A two-dimensional electron and a repulsive charge in a magnetic field, with a flux line: moment bounds

In effective atomic units H = ½(p + A)² + 1/r in the continuum plane, with A_φ = 5r + (1/3)/r and no spin. Enclose E, the lowest level that goes as e^(imφ) with m = −3 and vanishes at the origin.

Bounds are rounded outwards (lower ones down, upper ones up). Gaps and percentages come from the printed numbers.

The radial potential is (32/9)/r² + 1/r − 40/3 + 12.5r². Without the charge, the lowest radial function is g = r^(8/3) exp(−2.5r²), at 5. Write E = 5 − b. Then b < 0, and g as a trial gives b ≥ −1.31 > −5.

The true radial function ψ is positive, so μⱼ = ∫rʲgψ dr are moments of a positive measure. Testing the equation against rʲg gives (b + 5j)μⱼ₊₁ = −μⱼ + ½j(j + 16/3)μⱼ₋₁. From μ₀ = 1,
  μ₁ = −1/b
  μ₂ = (−μ₁ + (19/6)μ₀)/(b + 5) = (6 + 19b)/[6b(5 + b)]
  μ₃ = (−μ₂ + (22/3)μ₁)/(b + 10) = (−226 − 63b)/[6b(5 + b)(10 + b)]
  μ₄ = (−μ₃ + (25/2)μ₂)/(b + 15) = (1952 + 5026b + 475b²)/[12b(5 + b)(10 + b)(15 + b)]
  μ₅ = (−μ₄ + (56/3)μ₃)/(b + 20) = (−385536 − 146230b − 8481b²)/[36b(5 + b)(10 + b)(15 + b)(20 + b)]
  μ₆ = (−μ₅ + (155/6)μ₄)/(b + 25) = (6822272 + 16175620b + 2268492b² + 73625b³)/[72b(5 + b)(10 + b)(15 + b)(20 + b)(25 + b)]

So every Hankel determinant of the moments is positive. Each is cleared of positive factors here, and solved within the interval left so far.
  μ₀μ₂ − μ₁²: −30 + 19b² > 0, so b ≤ −1.2565.
  μ₁μ₃ − μ₂²: 6420 + 930b − 3460b² − 361b³ > 0, which gains nothing at this precision.
  3×3, from μ₀ to μ₄: −1548000 + 2439000b + 3187500b² − 1039200b³ − 1293130b⁴ − 218297b⁵ − 10108b⁶ > 0, so b ≤ −1.2925.
  3×3, from μ₁ to μ₅: 36478548000 + 23628852000b − 14193079800b² − 12378945000b³ − 3846956540b⁴ − 550009078b⁵ − 35645795b⁶ − 840408b⁷ > 0, so b ≥ −1.2943.

To illustrate, take b a little off the final result. At b = −1.31, μ₁ to μ₅ are 0.763359, 0.651303, 0.569236, 0.553108 and 0.538932, and the matrix from μ₁ has pivots 0.763, 0.0135 and −0.22. At b = −1.28, μ₁ to μ₄ are 0.781250, 0.641241, 0.583478 and 0.541694, and the matrix from μ₀ has pivots 1.00, 0.0309 and −0.090. So both are excluded.

Exact root isolation continues this, with abs(b) taken at the last upper bound:
last moment | degree in b | b ≥ | b ≤ | gap/abs(b) | seconds
μ₂ | 2 | −1.310 | −1.256 | 0.042 | <0.001
μ₃ | 3 | −1.310 | −1.256 | 0.042 | <0.001
μ₄ | 6 | −1.310 | −1.292 | 0.014 | 0.002
μ₅ | 7 | −1.2943 | −1.2925 | 0.0014 | 0.003
μ₆ | 12 | −1.29427 | −1.29353 | 5.7e-4 | 0.006
μ₇ | 14 | −1.293603 | −1.293538 | 5.0e-5 | 0.008
μ₈ | 20 | −1.293603 | −1.293575 | 2.2e-5 | 0.02
μ₉ | 22 | −1.2935786 | −1.2935756 | 2.3e-6 | 0.02
μ₁₀ | 30 | −1.2935786 | −1.2935773 | 1.0e-6 | 0.03
So 6.2935773 ≤ E ≤ 6.2935786. First-order theory gives b ≈ −√5·Γ(19/6)/Γ(11/3) ≈ −1.3069, which overstates the repulsion by 1.0%.